A Delsarte–Yudin test of a cyclic code of length 7 and dimension 7 over GF(2) as a ground state of 1/(r² + 2) on S⁶

N = 128 classical particles lie on the unit sphere in ℝ⁷, and r is the chord between two. The energy E sums 1/(r² + 2) over all 8128 pairs, and E₀ is its minimum. The candidate is the sequences of length 7 over GF(2) that obey the linear recurrence with characteristic polynomial z⁷ + 1, with each symbol replaced by ±1 and the whole vector normalized.

Bounds are rounded outwards (lower ones down, upper ones up). Unlike other decimals, differences from a bound (also as percentages) use its printed value, and shares of the slack are rounded so that they add up.

Words that differ in w places have the inner product 1 − (2/7)w. The code is linear, and listing it gives each word's partners as 7 at w = 1, 21 at w = 2, 35 at w = 3, 35 at w = 4, 21 at w = 5, 7 at w = 6, 1 at w = 7.

With t = x·y = 1 − r²/2, a pair has f(t) = 1/(4 − 2t). The zonal polynomials of S⁶ are P₁ = t, P₂ = (7t² − 1)/6, P₃ = (3t³ − t)/2, P₄ = (33t⁴ − 18t² + 1)/16, P₅ = (143t⁵ − 110t³ + 15t)/48, P₆ = (143t⁶ − 143t⁴ + 33t² − 1)/32, P₇ = (221t⁷ − 273t⁵ + 91t³ − 7t)/32, … Decimals are calculated from unrounded values, and then rounded.
t | partners n | f | P₂ | P₃ | P₄ | P₅
−1 | 1 | 1/6 | 1 | −1 | 1 | −1
−5/7 | 7 | 7/38 | 3/7 | −65/343 | 61/2401 | 975/16807
−3/7 | 21 | 7/34 | 1/21 | 33/343 | −179/2401 | 57/16807
−1/7 | 35 | 7/30 | −1/7 | 23/343 | 97/2401 | −641/16807
1/7 | 35 | 7/26 | −1/7 | −23/343 | 97/2401 | 641/16807
3/7 | 21 | 7/22 | 1/21 | −33/343 | −179/2401 | −57/16807
5/7 | 7 | 7/18 | 3/7 | 65/343 | 61/2401 | −975/16807
So E/N = ½ Σ n f = 16.38673. The candidate's structure factors S_k = 1 + Σ n P_k are S₁ = 0, S₂ = 0, S₃ = 0, S₄ = 704/343, S₅ = 0, S₆ = 26624/16807, S₇ = 0, so it's a 3-design. Any configuration's S_k are sums of squares, and for h = Σ c_k P_k,
2E/N = 128c₀ − h(1) + Σ n (f − h) + Σ_(k≥1) c_k S_k.
A bound needs h ≤ f and c₁, c₂, … ≥ 0.

In an ideal 6-design, the 127 partners would have Σt = −1, Σt² = 121/7, Σt³ = −1, Σt⁴ = 107/21, Σt⁵ = −1, Σt⁶ = 409/231. Radau quadrature puts them at −1 and the roots of 297t³ + 45t² − 81t − 5, that is at −1, −0.5749, −0.0605, 0.4839, with weights 0.42, 24.62, 65.71, 36.26. Let h touch f nearby. The divided differences of f at −1, −1/2, −1/2, 0, 0, 1/2, 1/2 start, order by order, with 1/6, 1/15, 2/75, 1/75, 1/150, 1/225, 2/675.
Newton's products expand as
t + 1 = 1 + P₁
(t + 1)(t + 1/2) = 9/14 + (3/2) P₁ + (6/7) P₂
(t + 1)(t + 1/2)² = 15/28 + (19/12) P₁ + (12/7) P₂ + (2/3) P₃
(t + 1)(t + 1/2)²t = 19/84 + (11/12) P₁ + (237/154) P₂ + (4/3) P₃ + (16/33) P₄
(t + 1)(t + 1/2)²t² = 11/84 + (25/44) P₁ + (177/154) P₂ + (35/26) P₃ + (32/33) P₄ + (48/143) P₅
(t + 1)(t + 1/2)²t²(t − 1/2) = 29/1848 + (9/88) P₁ + (1119/4004) P₂ + (27/52) P₃ + (20/33) P₄ + (72/143) P₅ + (32/143) P₆
So h = 0.2597555 + (2707/19800) P₁ + (2231/36036) P₂ + (74/2925) P₃ + (208/22275) P₄ + (32/10725) P₅ + (64/96525) P₆. The slack f − h = (2/675)(t + 1)(t + 1/2)²t²(t − 1/2)²/(2 − t) is nonnegative on [−1, 1). Hence E₀/N ≥ (128c₀ − h(1))/2 ≈ (128 × 0.2597555 − 149/300)/2, and
16.3760 ≤ E₀/N ≤ 16.3868.

These bounds differ by 0.0108, which is 9.9% of the 0.109 saved over random positions. Of the slack, 0.3% comes from t = −5/7, 0.1% from t = −3/7, 0.2% from t = −1/7, 0.3% from t = 1/7, 0.2% from t = 3/7, 4.5% from t = 5/7, 89.5% from S₄ and 4.9% from S₆. The candidate is not a ground state: numerical descent reaches a verified E/N ≤ 16.3764, which is below the candidate's E/N by 0.0103, or 95% of the gap. So 16.3760 ≤ E₀/N ≤ 16.3764.

Lower degrees give 15.81 (degree 1, contacts at −0.008), 16.19 (degree 2, contacts at −1, 0.129), 16.355 (degree 3, contacts at −0.394, 0.344), 16.371 (degree 4, contacts at −1, −0.27, 0.411) and 16.375 (degree 5, contacts at −0.618, −0.085, 0.477).